The best order of 4 unequal ions in a linear harmonic trap

4 classical particles move on the x axis: 2 of kind A (charge q = 1, trap energy 0.5x²), 1 of kind B (charge q = 2, trap energy x²) and 1 of kind C (charge q = 3, trap energy 2x²). A pair at distance r adds qq′/r. Find the order in the ground state, and enclose its energy E₀.

Bounds, including the cost of other orders, are rounded outwards (lower ones down, upper ones up), and the closest rival's energy down and its slack up. Percentages come from the printed bounds.

Clusters first. Write each trap energy as kx²/2. The k total 8, so Lagrange's identity bounds the trap energy below by Σ_pairs kk′r²/16, and each pair can be minimized alone.
pair | number | energy | best r | minimum
AA | 1 | (1/16)r² + 1/r | 2 | 0.7500
AB | 2 | (1/8)r² + 2/r | 2 | 1.5000
AC | 2 | (1/4)r² + 3/r | 1.817 | 2.4764
BC | 1 | (1/2)r² + 6/r | 1.817 | 4.9529
So E₀ ≥ 13.65. The sum of a triple's three such pair energies has the minimum (certified as below) ABA 4.089 (×1), ACA 5.980 (×1), ACB 9.435 (×2). Each pair lies in 2 triples, and dividing the total by 2 gives E₀ ≥ 14.46.

In a fixed order each pair energy is convex in x′ − x, so it lies above its tangent at trial positions, a constant force qq′/r². The particles then decouple. With G the net force on one from the others, minimizing kx²/2 − Gx gives E ≥ E_trial − Σ (kx − G)²/(2k) for that whole order. Take AACB at −2.06, −1.16, 0.04, 1.54. For each later particle, a row gives the distance, the pair energy and the force on that particle.
A₁ | 0.9, 1.1111, 1.2346 | 2.1, 1.4286, 0.6803 | 3.6, 0.5556, 0.1543
A₂ | 1.2, 2.5, 2.0833 | 2.7, 0.7407, 0.2743
C₃ | 1.5, 4, 2.6667
particle | G | kx | slack
A₁ | −2.0692 | −2.06 | 4.2×10⁻⁵
A₂ | −1.123 | −1.16 | 0.00068
C₃ | 0.0969 | 0.16 | 0.00050
B₄ | 3.0953 | 3.08 | 5.9×10⁻⁵
The rows' pair energies sum to 3.0953 + 3.2407 + 4, and the trap adds 5.1694. The minimum for AACB is therefore in [15.5041, 15.5054].

trial for AACB | lower | upper | gap/E₀
equal spacing 1.2 from −2.2, matched to the equilibrium | 13.7 | 16.0 | 15%
equilibrium rounded to 0.1 | 15.5041 | 15.5110 | 0.045%
equilibrium rounded to 0.01 | 15.5041 | 15.5054 | 0.0084%
equilibrium rounded to 0.001 | 15.5051770 | 15.5051807 | 2.4×10⁻⁵%
Measured from the final upper bound, the cluster bounds leave 12% and 6.7%.

The closest rival, ABCA, taken at −2.05, −0.9, 0.49, 1.88, has the unbalanced forces 0.008, −0.052, 0.058, −0.004, so it can't go below its energy less its slack, 15.5275 − 0.0012 = 15.5263. Certifying all 6 orders (up to reflection) at their equilibria, in interval arithmetic, took under 0.01 s.
rank | order | spacings | E, at least
1 | AACB | 0.90, 1.19, 1.50 | 15.5051798
2 | ABCA | 1.15, 1.40, 1.39 | 15.5273
3 | ACAB | 1.38, 1.13, 1.03 | 15.732
4 | AABC | 0.87, 0.98, 1.35 | 16.364
5 | ABAC | 1.12, 0.96, 1.10 | 16.427
6 | BAAC | 0.99, 0.73, 1.08 | 16.68
The first equilibrium's energy is at most 15.5051799. So 15.5051798 ≤ E₀ ≤ 15.5051799, and the ground state is AACB. Any inequivalent order costs at least 0.022 more, about 0.14% of E₀.